Bosons with density-assisted hopping on the zincblende lattice at filling 1/2

Each site of the infinite zincblende lattice (the diamond net, with A and B sites alternating) holds any number of bosons, n = b†b. An A site (1/2 of all) has 4 neighbours, and a B site has 4 neighbours.
H = −Σ_⟨ij⟩ K_ij + Σ u_i, with K_ij = b_i†b_j + ¼b_i†(n_i + n_j)b_j + h.c. and u = 10n(n − 1), to which B sites add 20n.
Bound e, the lowest energy per site at mean density ⟨n⟩ = 1/2.

Bounds and percentage ranges are rounded outwards (lower ends down, upper ends up). Gaps and other percentages come from the printed numbers.

Anderson's bound writes H as a sum of overlapping cluster Hamiltonians h, each at least its lowest level. Single bonds need no chemical potential here. Each h conserves N = Σ n, so small N can be diagonalized (levels at or near the minimum are rounded down, to certified floors). For the tail of large N, h is bounded by a sum of one-site floors, since K_ij ≤ κ_i + κ_j with κ = ¾n + ½n².
A bond, from A to B, has h = −K₁₂ + ¼u₁ + ¼u₂. On |0, 2⟩, |1, 1⟩, |2, 0⟩ it is [15, −(5/4)√2, 0; −(5/4)√2, 5, −(5/4)√2; 0, −(5/4)√2, 5]. For N = 0…2 the lowest levels are 0, −0.1926, 3.096. For whole n the floor is 2n² − 3.25n ≥ 3n − 4.5 on A and 2n² + 1.75n ≥ 3n on B, so h ≥ 3N − 4.5, which is at least 1.5 from N = 2 on. So e ≥ 2 × (−0.1926) ≥ −0.386.

For the star of bonds around a B site, let h be u − 0.39n at the centre, plus the mean of u − 0.39n − 4K over its 4 neighbours. For N = 0…5 the lowest levels are 0, −0.298, −0.507, −0.6169, −0.616, 3.515. For whole n the floor is 8n² + 6.61n ≥ 2.6n on the centre and 2n² − 3.3475n ≥ 2.6n − 3.9475 on each of 4 tips, so h ≥ 2.6N − 15.79, which is at least −0.19 from N = 6 on. The stars add up to H with u replaced by u − 0.39n, so e ≥ 0.195 + 1/2 × (−0.6169) ≥ −0.114.

Trial states bound e from above. The best Gutzwiller product of one-site states that was found has P(n = 1) > 0.999 with |⟨b⟩| < 0.01 on A, and P(n = 0) > 0.999 with |⟨b⟩| < 0.01 on B. From its unrounded amplitudes, on-site energy 0.000003 and hopping −0.000002 give e ≤ 0.001. Products of clusters of 2 sites, holding 1/4 of the bonds, give −0.024. Those of 4 sites, holding 3/8 of the bonds, give −0.037.

In the table, a cluster's bonds first have equal weights within a class, each with its share of its ends. Then each u, n and bond gets its own weight. The chemical potential is optimized for every entry. Sectors up to the listed N are certified one by one, on symmetric states, which hold the lowest level by Perron–Frobenius. A double star is a bond and every bond that touches it. Gaps from the reweighted bounds to −0.037 are relative to T = 0.0754, the size of the hopping energy in the cluster product.
clusters | sites | N ≤ | states in the largest sector | e ≥ (equal) | e ≥ (reweighted) | gap | seconds
bonds | 2 | 24 | 25 | −0.386 | −0.386 | 463% | 0.1
stars | 5, 5 | 8 | 53 | −0.172 | −0.113 | 101% | 0.5
hexagons | 6 | 8 | 242 | −0.205 | −0.205 | 223% | 0.1
double stars | 8 | 10 | 1870 | −0.160 | −0.113 | 101% | 1

Once averaged over the lattice's symmetries, a state has the same ⟨n⟩, ⟨u⟩ and ⟨K⟩ throughout each class, and reweighting exploits that. The optimum of the equally weighted stars has these uncertified averages:
part | averages | its best share of the class's u or K
α: 1 A site of degree 4 | ⟨n⟩ = 0.97, ⟨u⟩ = 0.00 | <0.01
β: 4 B sites of degree 1 | ⟨n⟩ = 0.01, ⟨u⟩ = 0.14 | <0.01
4 bonds α–β | ⟨K⟩ = 0.17 | <0.01
γ: 1 B site of degree 4 | ⟨n⟩ = 0.03, ⟨u⟩ = 0.58 | 1.00
δ: 4 A sites of degree 1 | ⟨n⟩ = 0.99, ⟨u⟩ = 0.05 | 1.00
4 bonds γ–δ | ⟨K⟩ = 0.20 | 1.00
After reweighting, and leaving out any cluster whose bonds get almost no weight, ⟨u⟩ = 0.02 on A sites, ⟨u⟩ = 0.26 on B sites and ⟨K⟩ = 0.13 on bonds. Leaving the weights of n, of u or of the bonds unoptimized gives −0.114, −0.117 or −0.121. With all weights free, also making equivalent sites agree on every P(n) up to n = 4 adds nothing visible. Thus −0.113 ≤ e ≤ −0.037, and the Gutzwiller bound is too high by 50% to 152% of T.

With the hopping scaled by s, using reweighted stars (the Gutzwiller bound stays at 0.001):
s | e ≥
1/4 | −0.007
1/2 | −0.026
3/4 | −0.061
5/4 | −0.190
As e is concave in s, the true hopping energy at s = 1 is at least (−0.19 + 0.037)/0.25 = −0.612 and at most (−0.037 + 0.007)/0.75 = −0.04.